Glauber dynamics of the Ising model with mixed couplings on the martini lattice

Every site of the martini lattice, a honeycomb with every second site replaced by a triangle (each triangle site has 2 triangle bonds and 1 linking bond; each lone site has 3 linking bonds) has a spin + or −. A configuration's weight has a factor 2 per triangle bond with equal spins and 5/6 per linking bond with equal spins. At rate 1 each site is redrawn given the rest. Bound the generator's least nonzero decay rate Δ, for all large periodic systems whose sides are multiples of 6 cells.

All bounds and ranges are rounded outwards (lower limits down, upper ones up). The percentage width comes from the printed bounds.

Dobrushin's bound. A one-site difference between two coupled copies heals at rate 1. It spreads to a neighbour no faster than its influence, the total variation by which it changes that neighbour's law. So Δ ≥ 1 − Σ influence. Throughout, outside neighbours are treated as independent, even if shared or adjacent, which only adds cases. A site's law, as one neighbour (the partner) changes, with one row for each value of its odds:
other neighbours | odds +:− without the partner | P(+) if the partner is +, − | influence
triangle site, triangle bond:
triangle +, linking + | 5:3 | 10/13, 5/11 | 45/143
triangle +, linking − | 12:5 | 24/29, 6/11 | 90/319
triangle −, linking + | 5:12 | 5/11, 5/29 | 90/319
triangle −, linking − | 3:5 | 6/11, 3/13 | 45/143
triangle site, linking bond:
triangle ++ | 4:1 | 10/13, 24/29 | 22/377
triangle +− | 1:1 | 5/11, 6/11 | 1/11
triangle −− | 1:4 | 5/29, 3/13 | 22/377
lone site, linking bond:
linking ++ | 25:36 | 125/341, 5/11 | 30/341
linking +− | 1:1 | 5/11, 6/11 | 1/11
linking −− | 36:25 | 6/11, 216/341 | 30/341
Here weighting triangle and lone sites 2:1 multiplies each term by the neighbour's weight over the site's, and 1 − max(2·45/143 + (1/2)·1/11, 6·1/11) gives Δ ≥ 93/286.

Pairs. Minus the generator is a sum H of projectors hₓ = 1 − (conditional average over site x), which commute unless adjacent, so H² ≥ H + Σ{h,h′} over bonds. Also {h,h′} ≥ −c(th + h′/t) for any t > 0, with c the two sites' maximal correlation given the rest. The largest distinct values:
bond | their odds without each other | joint weights | c²
triangle | 5:3, 5:3 | [[50,15], [15,18]] | 675²/(65·33·65·33) = 2025/20449
linking | 1:1, 1:1 | [[5,6], [6,5]] | 11²/(11·11·11·11) = 1/121
So the largest c on each bond equals the largest influence, and this gains nothing on Dobrushin.

The coefficient of h may depend on the other sites, which h leaves alone. An exact check shows {h,h′} + ah + a′h′ ≥ 0 with these a, listed by the site's odds without its partner, for partner +, −:
triangle site, triangle bond: 5:3 → 0.32, 0.32; 12:5 → 0.29, 0.29; 5:12 → 0.29, 0.29; 3:5 → 0.32, 0.32
lone site, linking bond: 25:36 → 0.22, 0.21; 1:1 → 0.22, 0.22; 36:25 → 0.21, 0.22
triangle site, linking bond: 4:1 → 0.01, 0.06; 1:1 → 0.04, 0.04; 1:4 → 0.06, 0.01
Over its bonds, a site's a add up, for example, to 2·0.32 + 0.01 = 0.65 amid triangle ++, linking + (triangle); 0.32 + 0.29 + 0.04 = 0.65 amid triangle +−, linking + (triangle); 2·0.29 + 0.06 = 0.64 amid triangle ++, linking − (triangle); 0.29 + 0.32 + 0.04 = 0.65 amid triangle +−, linking − (triangle); 2·0.29 + 0.06 = 0.64 amid triangle −−, linking + (triangle); 2·0.32 + 0.01 = 0.65 amid triangle −−, linking − (triangle); 0.21 + 2·0.22 = 0.65 amid linking ++− (lone); 3·0.22 = 0.66 amid linking −−− (lone). The largest possible sum is 0.66, so Δ ≥ 0.34.

Clusters. A semidefinite program shares the products in H² among the bonds and the connected sets of k sites, so that each set's Σb{h,h′} + Σah is ≥ 0 for every boundary. Then Δ ≥ 1 − Σa, summed over the sets that contain a site.
k | shapes | boundary cases | Δ ≥ (each a constant) | Δ ≥ (each a depends on the neighbours) | unknowns in the latter | seconds
2 | 2 | 19 | 0.333 | 0.3663 | 20 | 0.02
3 | 3 | 59 | 0.3690 | 0.3736 | 66 | 0.06
4 | 4 | 107 | 0.3738 | 0.37430 | 110 | 0.5
5 | 5 | 241 | 0.37416 | 0.37440 | 190 | 9
Without the positive products of non-neighbours, k = 5 gives 0.37394.

Upper bound. Δ ≤ ⟨H²⟩/⟨H⟩ for any test function. Take Σεₓuₓ, with u = 1, −1 on +, − and ε changing sign across linking bonds only, of size 3:1 on triangle and lone sites. With dₓ = hₓuₓ, the ratio is 1 + 2Σ_bonds Re(ε*ε′)⟨dd′⟩/Σ_sites |ε|²⟨d²⟩. Each average lies between its extremes over all boundary conditions of a surrounding patch:
patch | ⟨d²⟩ triangle | ⟨d²⟩ lone | ⟨dd′⟩ triangle | ⟨dd′⟩ linking | Δ ≤
6 sites (0.01 s) | 0.737 to 0.739 | 0.968 to 0.982 | −0.2205 to −0.2194 | 0.0654 to 0.0666 | 0.3779
10 sites (0.02 s) | 0.7378 to 0.7383 | 0.9753 to 0.9758 | −0.2201 to −0.2199 | 0.0659 to 0.0661 | 0.37538
14 sites (0.04 s) | 0.73802 to 0.7381 | 0.97556 to 0.97564 | −0.22003 to −0.21995 | 0.06599 to 0.06602 | 0.37501
20 sites (0.6 s) | 0.73806 to 0.73808 | 0.9756 to 0.975611 | −0.219998 to −0.219988 | 0.066004 to 0.066008 | 0.37488
Per cell, the last is 1 + (−54·0.219988 − 18·0.066004)/(27·0.73808 + 0.975611). So 0.37440 ≤ Δ ≤ 0.37488, a width of 0.13% of the upper bound.